Casimir inequalities for the spin-1 Heisenberg chain with bond pattern J, J, J′, J′

Each cell n ∈ ℤ has spins aₙ, bₙ, cₙ and dₙ of length 1 (ħ = 1), and

H = Σₙ [2 (aₙ·bₙ + bₙ·cₙ) + cₙ·dₙ + dₙ·aₙ₊₁].

Bound the ground-state energy per cell, e, in exact rationals by adding angular momenta.

Bounds and percentage ranges are rounded outwards (lower ends down, upper ends up). The gap and percentages come from the printed bounds.

Averaged over n, let x = ⟨aₙ·bₙ + bₙ·cₙ⟩/2 and y = ⟨cₙ·dₙ + dₙ·aₙ₊₁⟩/2, so that e = 4x + 2y. A block here is two groups of spins, with one coupling inside each and one between them. The pairs in a group of total length A add up to [A(A + 1) − Σs(s + 1)]/2, and groups of lengths A ≥ B have a scalar product in [−B(A + 1), AB]. A block's lowest level, averaged over its images under the lattice's symmetries, is a linear inequality on the means, and a linear program combines these.

Single bonds give x ≥ −2 and y ≥ −2, so e ≥ −8 − 4 = −12.

Blocks of three spins:
- b₁·(a₁ + c₁) ≥ −1×(2 + 1), so x ≥ −3/2 (the last optimum had −2).
- c₁·(b₁ + d₁) ≥ −1×(2 + 1), so x + y ≥ −3 (was −4).
Then e = 2x + 2(x + y) ≥ −3 − 6 = −9. An optimal point is x = −3/2, y = −3/2. Such blocks of four, five or six gain nothing in x and y alone.

All two-group blocks of up to six among seven consecutive spins (ordered a₁, b₁, c₁, d₁, a₂, …), with 15 unknowns, stay at −9.

From above, take products of blocks in which two groups at full length are coupled to their least total spin. The projection theorem gives the moments, and a bond between blocks has their product. Periods of 1 and 2 cells were searched.
- Single spins, repeated every cell: point a₁, c₁ up and b₁, d₁ down. Then x = −1 and y = −1, so e ≤ −6.
- Pairs: nothing lower was found.
- Up to five spins, repeated every cell: couple a₁ + c₁ (spin 2) with b₁ to total spin 1, pointing up, so that, for example, ⟨a₁·b₁⟩ = −3/2, ⟨aᶻ₁⟩ = 3/4 and ⟨bᶻ₁⟩ = −1/2; point d₁ down. Then x = −3/2 and y = −3/4, so e ≤ −15/2 = −7.5.

Numerically, locally translation-invariant density matrices on 7 spins certify e ≥ −8.553 (0.3 s for the best cluster tried), and a matrix-product state of bond dimension 32 certifies e ≤ −8.466 (0.8 s). The gap between the rational bounds −9 and −15/2 is 1.50, about 18% of |e| ≈ 8.466. By the numerical bounds, the rational lower bound's own error is 29 to 36% of that gap.

The matrix-product state has x = −1.450 and y = −1.333 (uncertified). Its excess over −9 is the sum of each inequality's slack times its multiplier:

inequality | slack | multiplier | product
x ≥ −3/2 | 0.050 | 2 | 0.100
x + y ≥ −3 | 0.217 | 2 | 0.434

These products, from the rounded means, add up to 0.534.